Effective mass along ∇x from the ground state's density, in an orthorhombic lattice with space group Pcca

In the infinite continuum, H = −∇² + (∇²√ρ)/√ρ has ground state √ρ, where

ρ = 1 − 0.6 C₁ − 0.6 C₂ − 0.4 C₃
C₁ = cos y
C₂ = cos x sin y sin z
C₃ = sin 2x sin y cos z

The coordinates are the phases of the reciprocal basis vectors, in which ∇² = ∂x² + 0.75∂y² + 1.25∂z². For small k along ∇x the lowest band is φ|k|². Bound φ = m/m*, which is also a mean-field condensate's superfluid fraction at this density.

Bounds are rounded outwards (lower ones down, upper ones up). Percentages come from the printed numbers.

For periodic u, the state √ρ exp(iκ(x + u)) has energy κ²J, where J = ⟨ρ|∇(x + u)|²⟩ is a mean over the cell. The best u is exact to order κ², so φ = min J. Subdividing the cell proves 0.13 ≤ ρ ≤ 1.87, so φ ≥ 0.13. By Cauchy–Schwarz, any conserved current also gives a lower bound. A uniform one gives φ ≥ 1/⟨1/ρ⟩ ≥ 0.69, and straight streamlines (Leggett) the mean of each line's harmonic mean, φ ≥ 0.91. At fixed x, ρ averages to 1, so no u(x) improves on φ ≤ 1.

Any u has a residual r = ∇·ρ∇(x + u), and correcting it would lower J by exactly ⟨r (−∇·ρ∇)⁻¹ r⟩. Replacing ρ there by its extremes puts the minimum between J − R/0.13 and J − R/1.87, where R = ⟨r (−∇²)⁻¹ r⟩. These 16 waves are needed, with −∇²f = tf:

wave | t | mean square
f₁ = sin x sin y sin z | 3 | 1/8
f₂ = cos 2x sin y cos z | 6 | 1/8
f₃ = sin 2x | 4 | 1/2
f₄ = sin x sin 2y sin z | 5.25 | 1/8
f₅ = cos x sin 2z | 6 | 1/4
f₆ = sin 2x cos 2y | 7 | 1/4
f₇ = cos 2x sin 2y cos z | 8.25 | 1/8
f₈ = sin 2x cos 2z | 9 | 1/4
f₉ = cos x cos 2y sin 2z | 9 | 1/8
f₁₀ = sin 2x cos 2y cos 2z | 12 | 1/8
f₁₁ = cos 3x sin 2z | 14 | 1/4
f₁₂ = sin 4x | 16 | 1/2
f₁₃ = cos 3x cos 2y sin 2z | 17 | 1/8
f₁₄ = sin 4x cos 2y | 19 | 1/4
f₁₅ = sin 4x cos 2z | 21 | 1/4
f₁₆ = sin 4x cos 2y cos 2z | 24 | 1/8

∇x·∇C₁ = 0, ∇x·∇C₂ = −f₁ and ∇x·∇C₃ = 2 f₂. So u = 0 has r = 0.6 f₁ − 0.8 f₂ and R = 0.6²×(1/8)/3 + 0.8²×(1/8)/6 ≈ 0.02833, giving 0.782 ≤ φ ≤ 0.985, which gains nothing from below. Next vary u in f₁ and f₂.

−∇·(C₁∇f₁) = (15/8) f₄
−∇·(C₂∇f₁) = (1/4) f₃ − (7/16) f₆ − (9/16) f₈ + (3/4) f₁₀
−∇·(C₃∇f₁) = (3/16) f₅ − (3/8) f₉ − (11/16) f₁₁ + (7/8) f₁₃
−∇·(C₁∇f₂) = (27/8) f₇
−∇·(C₂∇f₂) = (9/16) f₅ − (3/4) f₉ + (17/16) f₁₁ − (5/4) f₁₃
−∇·(C₃∇f₂) = f₁₂ − (19/16) f₁₄ + (21/16) f₁₅ − (3/2) f₁₆

With coefficients c₁ and c₂, J = 1 − 0.15 c₁ + 0.2 c₂ + 0.375 c₁² + 0.75 c₂². Near its minimum, u = 0.2 f₁ − 0.13 f₂ has J ≈ 0.9717 and
r = −0.02 f₂ + 0.03 f₃ + 0.225 f₄ − 0.028875 f₅ − 0.0525 f₆ − 0.26325 f₇ − 0.0675 f₈ + 0.0285 f₉ + 0.09 f₁₀ − 0.137875 f₁₁ − 0.052 f₁₂ + 0.1675 f₁₃ + 0.06175 f₁₄ − 0.06825 f₁₅ + 0.078 f₁₆.
Then R ≈ 0.00350 (its largest parts being 34% from f₄, 30% from f₇ and 9.7% from f₁₁), so 0.944 ≤ φ ≤ 0.970. The best u has the symmetry of ∇x·∇ρ, and all such waves up to a cutoff give:

symmetrized waves in u | J ≤ | φ ≥ | φ ≤ | width/(1 − φ) | time
8 with t ≤ 6 | 0.971 | 0.951 | 0.969 | 54% | 1 ms
18 with t ≤ 11 | 0.9684 | 0.9588 | 0.9678 | 27% | 0.9 ms
41 with t ≤ 18 | 0.9672 | 0.9644 | 0.9670 | 7.8% | 1 ms
92 with t ≤ 31 | 0.96664 | 0.96614 | 0.96661 | 1.4% | 2 ms
203 with t ≤ 52.75 | 0.966543 | 0.966458 | 0.966538 | 0.24% | 8 ms
447 with t ≤ 88.25 | 0.9665234 | 0.9665160 | 0.9665229 | 0.021% | 19 ms

So 1.0346366 ≤ m*/m ≤ 1.0346441. Second order in ρ − 1 gives 1 − 0.02833, which is provably too high, by about 15% of 1 − φ. Along ∇y, φ lies in [0.7733, 0.7734], so that direction is heavier. Along ∇z, φ lies in [0.9726, 0.9727], so that direction is lighter.

Changing the modulation gives:

ρ | second order | certified φ
1 − 0.3 C₁ − 0.3 C₂ − 0.2 C₃ | 0.9929 | [0.9926, 0.9927]
1 − 0.6 C₂ − 0.4 C₃ | 0.9717 | [0.9702, 0.9703]
1 − 0.6 C₁ − 0.4 C₃ | 0.9867 | [0.9849, 0.9850]
1 − 0.6 C₁ − 0.6 C₂ | 0.9850 | [0.9828, 0.9829]